Rotational levels of ¹⁴N¹⁶O⁻ up to J = 80

For the ³Σ⁻ state of ¹⁴N¹⁶O⁻, with electron spin ignored, let ρ = r/(1.269 Å) > 0 be the scaled bond length and z = 1 − 1/ρ. At rotational quantum number J, in cm⁻¹,

H_J = 1.402(−d²/dρ² + J(J + 1)/ρ²) + V, V = 357100z² − 297000z³ − 214000z⁴ + 99000z⁵ + 2400000z⁶.

The constant B = 1.402 belongs to the reduced mass 7.4664 u. V was fitted to B3LYP/def2-TZVPPD energies from 1.08 to 1.62 Å (rms error 5 cm⁻¹ about its unrounded minimum) and made to keep a single well outside that range; the rounded numbers define H_J.

Bound the lowest eigenvalue E(J) for J ≤ 80, and the rotational constant B₀ = 1.402⟨1/ρ²⟩ of the J = 0 state. All claims are about this model, not about experiment.

Bounds, including the coefficients of linear ones, the range of B₀'s percentage change and any figure marked "at least", are rounded outwards (lower ones down, upper ones up). Gaps and percentages come from the printed numbers.

By Sturm's theorem V ≥ 267190z² for all z < 1. The right side is Kratzer's potential, 267190/ρ² − 534380/ρ + 267190. Its 1/ρ² term joins the centrifugal one, leaving a Coulomb problem at any J. With g = 267190/1.402 = 190577.746 and n = ½ + √(g + (J + ½)²),

E(J) ≥ 267190·(1 − g/n²).

At J = 0, n = 437.052398 and E ≥ 611; at J = 80, n = 444.412149 and E ≥ 9367. The curve 265000(z + 0.001)² − 2, also under V and with its own g = 189015.692, gives a lower bound β on the next level when n is raised by 1.

Trial functions ρ^p exp(−bρ) have rational moments. For J = 0 take p = 503.6 and b = 502, so that (1007.2 − k)⟨zᵏ⁺¹⟩ = (3.2 − 2k)⟨zᵏ⟩ + k⟨zᵏ⁻¹⟩ and ⟨z⟩ = 0.00318, ⟨z²⟩ = 0.000997627, ⟨z³⟩ = 5.527×10⁻⁶, ⟨z⁴⟩ = 2.96×10⁻⁶, ⟨z⁵⟩ = 7.85×10⁻⁹ and ⟨z⁶⟩ = 1.47×10⁻⁸. The kinetic energy is 1.402·502²/1006.2 = 351.133 and ⟨V⟩ = 356.253 − 1.642 − 0.634 + 0.001 + 0.035. The sum ε, rounded up below, is an upper bound, and with the variance σ² Temple's lower bound is ε − σ²/(β − ε).

J | Kratzer's bound | p | b | ε | σ² | β | Temple's bound
0 | 611 | 503.6 | 502 | 705.15 | 519 | 1821 | 704.68
20 | 1196 | 502.45 | 500 | 1289.82 | 526 | 2403 | 1289.33
40 | 2883 | 501.9 | 497 | 2977.12 | 516 | 4081 | 2976.65
60 | 5628 | 498.8 | 490 | 5734.95 | 518 | 6813 | 5734.46
80 | 9367 | 494.3 | 480 | 9510.32 | 519 | 10532 | 9509.80

At J = 80 the gap between the bounds, relative to the rotational energy 8805, is 1.6% with Kratzer's curve (200 ms) and 0.0059% with Temple's (60 ms, given β). Mixing in the powers ρ^(p−2) to ρ^(p+2) gives [9510.18249, 9510.18280], or 3.5×10⁻⁶% (4 ms, given β, p and b), and with ρ^(p−4) to ρ^(p+4) the gap is 1.1×10⁻⁷% (6 ms). Those nine functions give 705.02357 ≤ E(0) ≤ 705.02358, 1289.68762 ≤ E(20) ≤ 1289.68763, 2976.99340 ≤ E(40) ≤ 2976.99341, 5734.81280 ≤ E(60) ≤ 5734.81281 and 9510.18275 ≤ E(80) ≤ 9510.18276.

H_J is linear in λ = J(J + 1), so E is a minimum of linear functions and concave in λ. It lies above the chord from λ = 0 to 6480, and below the line given by the J = 0 trial function, whose ⟨1/ρ²⟩ is 1004²/(1007.2·1006.2). For all 81 values of J at once,

705.02 + 1.35882λ ≤ E(J) ≤ 705.15 + 1.3945λ.

At J = 40 (λ = 1640) this reads 2933.4848 ≤ E ≤ 2992.13. The chord loses 44 there, against 94 for Kratzer's curve.

B₀ is the slope at λ = 0, so it lies between the slopes of the chords on either side. The operator is just as well defined for the unphysical λ = ±¼. Thirteen functions give E ≥ 704.67498193 at λ = −¼, E ≤ 705.02357468 at 0 and E ≥ 705.37216673 at ¼, so 1.3943682 ≤ B₀ ≤ 1.3943710. Zero-point motion thus changes the rotational constant of ¹⁴N¹⁶O⁻ by −0.5444% to −0.5441%. Dunham's first-order estimate, with ω = 2√(1.402·357100) and a₁ = −297000/357100 − 2, is B + 3B²(1 + a₁)/ω = 1.394367397, too low by at least 8.0×10⁻⁷.

Concavity also makes the rigid rotor E(0) + B₀λ an upper bound. Its certified excess, beside the usual centrifugal estimate (1.402²/357100)λ², is:

J | excess | estimate
20 | [0.9705, 0.9718] | 0.97097
40 | [14.7940, 14.7987] | 14.80450
60 | [73.598, 73.609] | 73.734
80 | [230.346, 230.365] | 231.130

At J = 80 the estimate is too high by at least 0.76.

Gaps and ratios use the printed bounds unless stated. Intermediate decimals and uncertified values are each rounded from full precision.